Is there a gap in a four-state chain with the moves 02 ↔ 13 and 11 ↔ 31?

Each site of an infinite chain has the states |0⟩, |1⟩, |2⟩, |3⟩, and H = Σhᵢ, where hᵢ acts on 2 consecutive sites as P₁ + P₂ + (1/2)P₃, with orthogonal projectors on
P₁: 2|02⟩ − |13⟩
P₂: |11⟩ − |31⟩
P₃: |33⟩
Bound Δ, the infimum of the positive spectrum over all finite defects and domain walls between zero-energy states.

All bounds are rounded outwards (lower ones down, upper ones up). The percentage width comes from the printed bounds.

The moves conserve the count N(1) + 2N(2) + N(3). Up to period 3, the repeating patterns on which no term acts are 0, 2, 01, 03, 12, 23, 001, 003, 012, 032, 122 and 223.

Upper bounds. H maps a finite defect in such patterns only to other shapes and positions of it, and any positive level among these is at least Δ. A search of thousands of defects for low levels gave these examples:
- …000 23 000… and …000 133 000… form a closed class, which stays in place. On it 10H = [[8,−4], [−4,7]]. Here the lowest level is (15 − √65)/20 ≤ 0.3469.
- …000 21 000…, …000 131 000…, …000 111 000…, …000 311 000… and …000 331 000… form a closed class, which stays in place. On it 10H = [[8,−4,0,0,0], [−4,7,−5,0,0], [0,−5,10,−5,0], [0,0,−5,10,−5], [0,0,0,−5,10]]. Here the lowest level is at most 0.05399.
- …000 20 222… belongs to a closed class of 10 shapes, which stays in place. Here the lowest level is at most 0.04639.

On 3 sites, h₁+h₂ splits the strings on which it acts into connected classes:
002 013 (and 7 more with this spectrum): [[4,−2], [−2,1]]/5, eigenvalues 0, 1
021 111 131 311 331: [[8,0,−4,0,0], [0,10,−5,−5,0], [−4,−5,7,0,0], [0,−5,0,10,−5], [0,0,0,−5,10]]/10, characteristic polynomial 80x⁵ − 360x⁴ + 572x³ − 380x² + 93x − 4, eigenvalues 0.0540, 0.434, 0.906, 1.31, …
023 133: [[8,−4], [−4,7]]/10, characteristic polynomial 10x² − 15x + 4, eigenvalues (15 − √65)/20, (15 + √65)/20
033 (and 3 more with this spectrum): 1/2
102 113 302 313: [[8,−4,0,0], [−4,7,0,−5], [0,0,8,−4], [0,−5,−4,7]]/10, characteristic polynomial x(x − 1)(5x² − 10x + 4), eigenvalues 0, (5 − √5)/5, 1, (5 + √5)/5
333: 1

Lower bounds. Let εₘ be the least nonzero level of m consecutive terms with open ends. Terms more than 1 apart commute, so their products are ≥ 0, and ‖h‖ ≤ 1. Squaring the block and adding its translates, as Knabe did, then gives Δ ≥ (mεₘ − 1)/(m − 1), which no length below makes positive. More flexibly, a semidefinite program makes Σᵢⱼhᵢhⱼ/(m − |i − j|) − γΣhᵢ/m + Y⊗1 − 1⊗Y ≥ 0 on the block, where Y acts on the excited states of m − 1 terms, within each class of strings that they connect. Over all translates Y cancels and only distant products are missing, so H² ≥ γH and Δ ≥ γ.
m | largest matrix | εₘ ≥ | in the class of | unknowns in Y | γ | seconds
2 | 5 | 0.0539 | 021 | 3 | fails (≈ −0.59) | 0.03
3 | 12 | 0.0463 | 0202 | 37 | 0.0119 | 0.3
4 | 29 | 0.0463 | 00202 | 301 | 0.04591 | 1
5 | 70 | 0.0463 | 000202 | 2108 | 0.0463899 | 9

What mattered at m = 4. Each version of that inequality is limited by a worst block state (uncertified), whose products at distance 0, 1, … add up to about the best γ, in units of its energy. With Y = 0 it has 22, 29, 32, 17% of its energy on successive terms (averaged over degenerate states), whereas Y forces equal shares.
version | % of its energy in the leading parts of h | products by distance | γ
Y = 0 | P₂: 68, P₃: 31, P₁: 1 | 0.848, −1.050, ≈0, ≈0 | none
no products beyond distance 1 | P₂: 60, P₃: 31, P₁: 9 | 0.847, −0.919 | none
full | P₂: 60, P₃: 35, P₁: 5 | 0.8255, −0.8164, 0.0368, ≈0 | 0.04591

So 0.0463899 ≤ Δ ≤ 0.04639, a width of under 0.001% of the upper bound.